Bottom of the lowest band, from local energies, in a hexagonal lattice with plane group p3m1

A particle in the infinite continuum has H = −∇² + V, where

V = 0.1 C₁ − 0.1 C₂
C₁ = cos x + cos y + cos(x − y)
C₂ = sin x − sin y − sin(x − y)

The coordinates are the phases bᵢ·r of the cell's reciprocal basis, so ∇² = ∂x² + ∂x∂y + ∂y², with energies in units of ħ²b₁²/2m. Reciprocal vectors G = (h, j) have integer entries, and |G|² = h² + hj + j². Bound the least energy E₀, which is measured from V's mean.

Bounds are rounded outwards (lower ones down, upper ones up). Percentages come from the printed numbers.

Term by term V ≥ −(0.1×3 + 0.1×3) = −0.6, and subdividing the cell proves V ≥ v = −0.41. To improve on E₀ ≥ −0.41, write H = (∇ + ∇S)†·(∇ + ∇S) + ε, with S real and periodic. Here ε = V + ∇²S − |∇S|² is the local energy of exp(−S). The first term is nonnegative and annihilates exp(−S), so min ε ≤ E₀ ≤ max ε (Barta).

Build S from C₁ and C₂. Each symmetrized wave C below has −∇²C = tC, so its coefficient in ∇Cᵢ·∇Cⱼ is that in CᵢCⱼ times (tᵢ + tⱼ − t)/2.

wave | t | size at most
C₁ | 1 | 3
C₂ | 1 | 3
C₃ = cos(2x − y) + cos(x − 2y) + cos(x + y) | 3 | 3
C₄ = cos 2x + cos 2y + cos(2x − 2y) | 4 | 3
C₅ = sin 2x − sin 2y − sin(2x − 2y) | 4 | 3

C₁² = 3/2 + C₁ + C₃ + (1/2) C₄, so |∇C₁|² = 3/2 + (1/2) C₁ − (1/2) C₃ − (1/2) C₄
C₁C₂ = −C₂ + (1/2) C₅, so ∇C₁·∇C₂ = −(1/2) C₂ − (1/2) C₅
C₂² = 3/2 − C₁ + C₃ − (1/2) C₄, so |∇C₂|² = 3/2 − (1/2) C₁ − (1/2) C₃ + (1/2) C₄

For S = s₁C₁ + s₂C₂, ε has mean −1.5 s₁² − 1.5 s₂², and its terms include C₁ times 0.1 − s₁ − 0.5 s₁² + 0.5 s₂² and C₂ times −0.1 − s₂ + s₁s₂.

The coefficients 0.1 and −0.1 would make ∇²S cancel V. Tuned for a term-by-term estimate, S = 0.1 C₁ − 0.11 C₂ gives
ε = −0.03315 + 0.00105 C₁ − 0.001 C₂ + 0.01105 C₃ − 0.00105 C₄ − 0.011 C₅.
The waves add up to at most 0.07545 in size, so E₀ ≥ −0.1086.

Tuned for the true minimum, S = 0.088 C₁ − 0.11 C₂ gives
ε = −0.029766 + 0.014178 C₁ + 0.00032 C₂ + 0.009922 C₃ − 0.002178 C₄ − 0.00968 C₅.
At (0, π), ε ≈ −0.0604, and subdivision proves −0.0605 ≤ ε ≤ 0.037 everywhere.

Since min ε is concave in S, it can be maximized numerically, and then proved by subdivision. The listed waves join S in order of their terms' sizes in the last ε above. The shortfall is measured from the upper end of −0.032756 ≤ E₀ ≤ −0.032755, which Ritz's method and a Schur complement give in 535 fully symmetric functions (the ground state is positive, so it has that symmetry).

waves in S | rounded coefficients of C₁, C₂ | E₀ ≥ | relative shortfall | time
C₁ and C₂ | 0.088, −0.11 | −0.0586 | 79% | 30 ms
+ C₃, C₅ | 0.100, −0.11 | −0.0373 | 14% | 27 ms
+ C₄ | 0.098, −0.11 | −0.0366 | 12% | 24 ms
+ 5 more from the previous row's ε | 0.099, −0.11 | −0.03313 | 1.1% | 62 ms
+ 10 more from the previous row's ε | 0.099, −0.11 | −0.03294 | 0.56% | 0.3 s
+ 20 more from the previous row's ε | 0.099, −0.11 | −0.03288 | 0.38% | 2.3 s

The dual of the first row minimizes the energy over densities subject only to the uncertainty relation ⟨−∇²⟩ ≥ (1/4) ⟨C₁⟩²/⟨3/2 + (1/2) C₁ − (1/2) C₃ − (1/2) C₄⟩ and those for other mixtures of C₁ and C₂. These means are uncertified:

mean of | relaxed density | ground state
C₁ | −0.46 | −0.30
C₂ | 0.71 | 0.38
−∇² | 0.058 | 0.035

Second-order perturbation theory gives −0.1²×(3/2)/1 − 0.1²×(3/2)/1 ≈ −0.03000, which is provably too high, by about 8.4% of |E₀|.